Lower bounds from spin-reflection positivity for a C₁₂H₁₂ hydrocarbon with one square in the Pariser–Parr–Pople model

The molecule is C₁₂H₁₂, with the SMILES C=CC=CC(=C)C(=C)C1=CC=C1. Its 12 carbons, numbered in that order, have one π orbital each, and the 12 bonds are 1–2–3–4–5–6, 7–8, 9–10–11–12, 5–7, 7–9 and 9–12. The Hamiltonian is H = −t Σ hᵢⱼ + U Σ nᵢ↑nᵢ↓ + Σ Vᵢⱼ(nᵢ − 1)(nⱼ − 1), where hᵢⱼ = Σσ (c†ᵢσ cⱼσ + h.c.) hops along a bond. Here t = 2.4 eV and U = 11.26 eV. The geometry is idealized as flat, with bonds of 1.4 Å, regular rings, radial bonds from the rings and 120° angles in the chains; 1–2–3–4, 2–3–4–5, 3–4–5–7, 4–5–7–9 and 5–7–9–10 are trans. The last sum has each pair of atoms once. At r Å apart, Vᵢⱼ is Ohno's form U/√(1 + (Ur/14.4)²) rounded to 0.01 eV, which at the shortest distances gives 7.59 eV at 1.40 Å, 6.11 eV at 1.98 Å and 5.25 eV at 2.425 Å.

E(M) is the lowest energy of this finite lattice model with 12 π electrons and Sᶻ = M, that is, with total spin at least M. We certify these energies and the spin gap.

Bounds are rounded outwards (lower ones down, upper ones up), unless marked ≈. Differences and percentages come from the printed numbers, and errors marked < are rounded up.

Atoms 1, 3, 5, 8, 9 and 11 form one sublattice, against six in the other, and we start from half the difference, M = 0. Exchange particles and holes for the down spins, with a sign on one sublattice. A state becomes a 924×924 matrix W, indexed by the occupations a of six up electrons and b of six down holes. H acts as L(W) = TW + WT + D∘W, where T is the spinless hopping, ∘ multiplies entries, and D(a, b) = ½Σᵢⱼ Vᵢⱼ(aᵢ − bᵢ)(aⱼ − bⱼ) with Vᵢᵢ = 11.26 eV. Moving one electron from atom 1 to 2 costs D = 11.26 − 7.59 = 3.67 eV. The matrix V has no eigenvalue below 1.70 eV, so the cross term −a·Vb is minus a Gram matrix.

Replacing a Hermitian W by |W| can't raise that term and changes no other, so some lowest state has W₀ ⪰ 0 (Lieb). If W ≻ 0 and L(W) ⪰ eW, then E(0) tr(W₀W) = tr(W₀L(W)) ≥ e tr(W₀W). This matrix form of Barta's bound needs only 924×924 factorizations for 853,776 amplitudes. The Hückel levels are ±5.5295, ±4.5004, ±3.5470, ±2.1595, ±1.0233 and 0 (twice) eV. W = 1 has L(W) = 2T, so the lowest six give e ≈ 2×(−16.7597) = −33.5194 eV. The best determinant found gives −22.45944 eV and a converged Lanczos vector −24.04125 eV. Errors below are measured from the latter, as shares of the correlation energy between the two, 1.58181 eV.

The matrix exp(−βT) is a projected spin-density-wave state, and multiplying its entries by exp(−gD), a Jastrow factor, keeps it positive (β and g are in 1/eV). With tr W² = 1 and δ = 10⁻⁷ added to the diagonal, the largest e and the Rayleigh quotient bracket E(0) (a dash is below −100):

β | g = 0 | g = 0.02 | g = 0.05 | g = 0.07 | g = 0.1
0.3 | [−36, −21.9] | [−26.8, −21.6] | [−25.9, −21.0] | [−26.2, −20.5] | [−26.7, −19.6]
0.5 | [–, −22.6] | [−72, −22.9] | [−27.8, −23.12] | [−24.98, −23.0] | [−25.6, −22.5]
0.7 | [–, −22.3] | [–, −22.9] | [−41, −23.44] | [−27.1, −23.54] | [−25.6, −23.39]
1.5 | [–, −21.6] | [–, −22.5] | [−69, −23.36] | [−49, −23.66] | [−37, −23.79]
3 | [–, −21.5] | [–, −22.4] | [−83, −23.29] | [−62, −23.63] | [−51, −23.79]
10 | [–, −21.5] | [–, −22.4] | [–, −23.28] | [–, −23.62] | [−91, −23.79]

The best lower bound here, at β = 0.5 and g = 0.07, errs by 59%, and the best upper bound, at β = 3 and g = 0.1, by 16%. The latter state's own lower bound is worse than that of W = 1. Lanczos vectors grown from W = 1 needn't be positive, so δ is tuned for their lower bounds.

steps | least eigenvalue of W | δ | E(0) ≥ | error | E(0) ≤ | error
4 | −0.03 | 0.1 | −28.74 | 297% | −19.647 | 278%
8 | −0.01 | 0.03 | −25.50 | 92% | −23.360 | 43%
12 | −0.009 | 0.1 | −27.93 | 246% | −23.919 | 7.7%
16 | −0.001 | 0.03 | −28.10 | 257% | −24.029 | 0.77%
24 | −9×10⁻⁵ | 3×10⁻⁴ | −25.09 | 66% | −24.04120 | 0.0032%
32 | −3×10⁻⁶ | 3×10⁻⁵ | −24.17 | 8.1% | −24.04125 | <0.0007%

After 114 Lanczos steps, W's eigenvalues begin 0.641, 0.634, 0.169, 0.169 and 0.145, and 32 of the 924 are below 10⁻⁷. With δ = 10⁻⁹ it proves −24.04126 ≤ E(0) ≤ −24.04125 eV, in 13 s. Other sectors go the same way.

M | size of W | free electrons | E(M) ≥ | E(M) ≤ | E(M) − E(M − 1)
0 | 924 | −33.5194 | −24.0413 | −24.0412 | –
1 | 792 | −33.5194 | −23.7458 | −23.7457 | [0.2954, 0.2956]
2 | 495 | −31.4728 | −22.1975 | −22.1974 | [1.5482, 1.5484]
3 | 220 | −27.1538 | −19.1524 | −19.1523 | [3.0450, 3.0452]
4 | 66 | −20.0598 | −14.0483 | −14.0481 | [5.1040, 5.1043]
5 | 12 | −11.0590 | −7.6606 | −7.6605 | [6.3875, 6.3878]
6 | 1 | 0.0000 | 0.0000 | 0.0000 | [7.6605, 7.6606]

So the ground state is a singlet, and the lowest state of higher spin is 0.2954 to 0.2956 eV above it, against 0.0000 eV for free electrons.